Casimir bounds for a Heisenberg magnet in a field on an infinite decorated chain of five sites per cell

Site i has spin sᵢ and spin vector Sᵢ (ħ = 1). H is the sum of h over all shifts of the site numbers by multiples of 5. Enclose the ground-state energy per cell, e₀, for
  h = 2S₁·S₂ + 2S₁·S₄ + S₂·S₄ + 2S₂·S₅ + 2S₃·S₄ + S₃·S₇ − 3(S₁ᶻ + S₂ᶻ + S₃ᶻ + S₄ᶻ + S₅ᶻ), with all spins 1/2

Bounds are rounded outwards (lower ones down, upper ones up). Percentages come from the rounded numbers as printed.

Giving each term its own lowest eigenvalue, e₀ ≥ −15. Larger blocks can do better, and the addition of angular momenta solves some of them. Translates of a term count as the same term.

If the spins of two groups of sites add up to p ≥ q, the scalar product of their spin vectors is at least −q(p + 1). Two groups of sites whose spins add up to p and q have, at total spin S, a scalar product of at least [S(S+1) − p(p+1) − q(q+1)]/2. When a block's field μ equals one of its allowed values of S, S(S+1)/2 − μS is least there. Allowing single bonds to take shares of the field, write h as the sum of the left sides in
  −S₁ᶻ ≥ −1/2
  −S₃ᶻ ≥ −1/2
  −S₅ᶻ ≥ −1/2
  S₁·S₂ ≥ −(1/2)·(3/2) = −3/4
  S₁·S₂ − (S₁ + S₂)ᶻ ≥ (2 − 2·(3/4))/2 − 1 = −3/4
  S₁·S₄ ≥ −3/4
  S₁·S₄ − (S₁ + S₄)ᶻ ≥ −3/4
  S₇·S₃ ≥ −3/4
  S₂·S₄ ≥ −3/4
  2[S₂·S₅ − (S₂ + S₅)ᶻ] ≥ 2[(2 − 2·(3/4))/2 − 1] = −3/2
  2[S₃·S₄ − (S₃ + S₄)ᶻ] ≥ −3/2
The shared terms add up: −1 − 1 − 1 = −3 for S₁ᶻ; −1 − 2 = −3 for S₃ᶻ, S₅ᶻ, S₂ᶻ, S₄ᶻ; 1 + 1 = 2 for S₁·S₂, S₁·S₄. So e₀ ≥ −9.

Allowing stars (a site with some of its neighbours), write h as the sum of the left sides in
  (15/11)[S₁·S₄ − (S₁ + S₄)ᶻ] ≥ (15/11)[(2 − 2·(3/4))/2 − 1] = −45/44
  (18/11)[S₃·S₄ − (S₃ + S₄)ᶻ] ≥ (18/11)[(2 − 2·(3/4))/2 − 1] = −27/22
  (3/11)S₁·(S₂ + S₄) ≥ −(3/11)·(1/2)·2 = −3/11
  (10/11)[S₇·(S₃ + S₁₀) − (3/2)(S₃ + S₇ + S₁₀)ᶻ] ≥ (10/11)[(15/4 − 3/4 − 2)/2 − 9/4] = −35/22
  (6/11)S₂·(S₁ + S₄) ≥ −(6/11)·(1/2)·2 = −6/11
  (12/11)[S₂·(S₁ + S₅) − (3/2)(S₁ + S₂ + S₅)ᶻ] ≥ (12/11)[(15/4 − 3/4 − 2)/2 − 9/4] = −21/11
  (1/11)S₇·(S₃ + S₆ + S₉) ≥ −(1/11)·(1/2)·(5/2) = −5/44
  (4/11)S₄·(S₁ + S₂ + S₃) ≥ −(4/11)·(1/2)·(5/2) = −5/11
Here 15/11 + 3/11 + 4/11 = 2 for S₁·S₄; −15/11 − (12/11)·(3/2) = −3 for S₁ᶻ; −15/11 − 18/11 = −3 for S₄ᶻ; 18/11 + 4/11 = 2 for S₃·S₄; −18/11 − (10/11)·(3/2) = −3 for S₃ᶻ; 3/11 + 6/11 + 12/11 + 1/11 = 2 for S₁·S₂; 10/11 + 1/11 = 1 for S₃·S₇; 10/11 + 12/11 = 2 for S₂·S₅; −(10/11)·(3/2) − (12/11)·(3/2) = −3 for S₂ᶻ, S₅ᶻ; 6/11 + 1/11 + 4/11 = 1 for S₂·S₄. So e₀ ≥ −157/22 ≥ −7.1364.

Over all pairs of a group with total spin S, Σ Sᵢ·Sⱼ = [S(S+1) − Σ sᵢ(sᵢ+1)]/2. Allowing fully connected groups, write h as the sum of the left sides in
  (2/11)(−S₅ᶻ) ≥ −1/11
  (10/11)[S₁·S₄ − (S₁ + S₄)ᶻ] ≥ (10/11)[(2 − 2·(3/4))/2 − 1] = −15/22
  (1/11)[S₂·S₅ − (S₂ + S₅)ᶻ] ≥ (1/11)[(2 − 2·(3/4))/2 − 1] = −3/44
  (18/11)[S₃·S₄ − (S₃ + S₄)ᶻ] ≥ −27/22
  (8/11)[S₇·(S₃ + S₁₀) − (3/2)(S₃ + S₇ + S₁₀)ᶻ] ≥ (8/11)[(15/4 − 3/4 − 2)/2 − 9/4] = −14/11
  (12/11)[S₂·(S₁ + S₅) − (3/2)(S₁ + S₂ + S₅)ᶻ] ≥ −21/11
  (1/11)S₇·(S₃ + S₉ + S₁₀) ≥ −5/44
  (2/11)S₃·(S₄ + S₇) ≥ −(2/11)·(1/2)·2 = −2/11
  (2/11)[S₄·(S₁ + S₃) − (3/2)(S₁ + S₃ + S₄)ᶻ] ≥ (2/11)[(15/4 − 3/4 − 2)/2 − 9/4] = −7/22
  (26/33)[S₁·S₂ + S₁·S₄ + S₂·S₄] ≥ (26/33)(3/4 − 3·(3/4))/2 = −13/22
  (4/33)[S₁·S₂ + S₁·S₄ + S₂·S₄ − (3/2)(S₁ + S₂ + S₄)ᶻ] ≥ (4/33)[(15/4 − 3·(3/4))/2 − 9/4] = −2/11
Here −2/11 − 1/11 − (8/11)·(3/2) − (12/11)·(3/2) = −3 for S₅ᶻ; 10/11 + 2/11 + 26/33 + 4/33 = 2 for S₁·S₄; −10/11 − (12/11)·(3/2) − (2/11)·(3/2) − (4/33)·(3/2) = −3 for S₁ᶻ; −10/11 − 18/11 − (2/11)·(3/2) − (4/33)·(3/2) = −3 for S₄ᶻ; 1/11 + 8/11 + 12/11 + 1/11 = 2 for S₂·S₅; −1/11 − (8/11)·(3/2) − (12/11)·(3/2) − (4/33)·(3/2) = −3 for S₂ᶻ; 18/11 + 2/11 + 2/11 = 2 for S₃·S₄; −18/11 − (8/11)·(3/2) − (2/11)·(3/2) = −3 for S₃ᶻ; 8/11 + 1/11 + 2/11 = 1 for S₃·S₇; 12/11 + 26/33 + 4/33 = 2 for S₁·S₂; 1/11 + 26/33 + 4/33 = 1 for S₂·S₄. So e₀ ≥ −73/11 ≥ −6.6364.

For an upper bound, take the state, repeated every five sites, with
  S₃ + S₆ + S₁₀ (spin 3/2) and S₇ coupled to spin 1 up, with scalar product −5/4 and ⟨S₃ᶻ⟩ = ⟨S₆ᶻ⟩ = ⟨S₁₀ᶻ⟩ = 5/12, ⟨S₇ᶻ⟩ = −1/4
  S₄ᶻ = 1/2
In a group of sites at its largest spin p, Sᵢ acts as sᵢ/p times the group's spin, and an inner bond gives sᵢsⱼ. The moments follow from a rule: if spins p and q are coupled to total spin S with Sᶻ = S, the first has the mean z component [S(S+1) + p(p+1) − q(q+1)]/(2S + 2). A bond between separate factors of the state gives ⟨Sᵢᶻ⟩⟨Sⱼᶻ⟩. This gives ⟨h⟩ = 2·(−5/12) + 2·(5/12)·(1/2) + (−1/4)·(1/2) + 2·(−5/12) + 2·(5/12)·(1/2) − 5/12 − 3·(3/2) = −47/8 = −5.875.

Hence −6.6364 ≤ e₀ ≤ −5.875, a gap of 13% of the trial energy's depth below the spectrum's mean (at 0). A ring of 10 sites gives −5.969 (uncertified).